Frustrating spins 1/2 on a ring of 12 with second-neighbour bonds

All 12 sites have spin s = 1/2. H = Σ J Sᵢ·Sⱼ over 24 bonds:
J = 3 on 1–2, 1–12, 3–4, 4–5, 6–7, 7–8, 9–10, 10–11
J = 2 on 1–3, 1–11, 2–4, 4–6, 5–7, 7–9, 8–10, 10–12
J = x on 2–3, 2–12, 3–5, 5–6, 6–8, 8–9, 9–11, 11–12
As x rises from 0, bound the first point x* at which the ground state's total spin changes.

Bounds are rounded outwards (lower ones down, upper ones up), and the intercepts and slopes of the states' lines are rounded up. Percentages come from the printed bounds.

Write H = A + xB. For x ≤ 0, Lieb–Mattis applies to the sublattices {1,4,7,10} and {2,3,5,6,8,9,11,12}, of spins 4×1/2 = 2 and 8×1/2 = 4, so S = 2. Let E be the lowest energy with S = 2, and F that of the other 6 sectors. Certified diagonalization (<0.1 s) gives, at x = 0:
S | multiplets | energy ≥ | slope ⟨B⟩ ≤
0 | 132 | −12.865 | 1.439
1 | 297 | −13.464 | 1.560
2 | 275 | −14.836 | 1.894
3 | 154 | −10.213 | 1.918
4 | 54 | −4.427 | 1.958
5 | 11 | 2.499 | 2.001
The one sector left out has energy ≥ 9.999.

Split B into solvable pieces and their symmetry images, with S(…) summing spins:
  0.5 S₂·S(3,12) ≥ −0.5×(1/2)×(1 + 1) = −0.5 [8 images]
Pairs in several pieces get their full J: 2×0.5 = 1 on 2–3, 2–12 (and pairs equivalent by symmetry). So B ≥ −8×0.5 = −4. By Weyl, F ≥ −13.464 − 4x while E's state at x = 0 gives E ≤ −14.835 + 1.894x, so x* ≥ 1.371/5.894 ≥ 0.232.

E and F are concave, so they lie above their chords and below their states' lines ⟨A⟩ + x⟨B⟩. The spin holds while one of E's lines is under F's chords, and has changed once one of F's lines is under E's chords. A coarse scan first finds the spin changed at x = 2, so start there.
x = 2: E ≥ −11.078 with line −14.797 + 1.86x, and F ≥ −13.195 (S = 0) with line −9.456 − 1.868x.
  −14.835 + 1.894x minus F's chord is −1.371 at 0 and 2.148 at 2, so x* ≥ 2×1.371/3.519 ≥ 0.77.
  −9.456 − 1.868x minus E's chord is 5.38 at 0 and −2.114 at 2, so x* ≤ 2×5.38/7.494 ≤ 1.44.
x = 1: E ≥ −12.949 with line −14.828 + 1.88x, and F ≥ −12.26 (S = 1) with line −12.149 − 0.109x.
  [0, 1] is safe: at worst, at 1, −12.948 < −12.260.
  −14.828 + 1.88x minus F's chord is −0.688 at 1 and 2.127 at 2, so x* ≥ 1 + 1×0.688/2.815 ≥ 1.24.
  −12.149 − 0.109x minus E's chord is 0.691 at 1 and −1.289 at 2, so x* ≤ 1 + 1×0.691/1.98 ≤ 1.35.
x = 1.4: E ≥ −12.199 with line −14.82 + 1.874x, and F ≥ −12.308 (S = 1) with line −12.122 − 0.132x.
  −14.82 + 1.874x minus F's chord is −0.686 at 1 and 0.1116 at 1.4, so x* ≥ 1 + 0.4×0.686/0.7976 ≥ 1.3440.
  −12.122 − 0.132x minus E's chord is 0.695 at 1 and −0.1078 at 1.4, so x* ≤ 1 + 0.4×0.695/0.8028 ≤ 1.3463.

So 1.3440 ≤ x* ≤ 1.3463. The width is 0.17% of the lower end, and Weyl's bound reached 17% of that end. To first order in x, S = 1 would cross at (−13.464 + 14.836)/(1.894 − 1.56) ≈ 4.11. Classical spins start to cant near 1.25. Further diagonalization finds a ground state with S = 1 at x = 1.35; S = 0 at x = 2, 3, 4, 6, 10 and 20.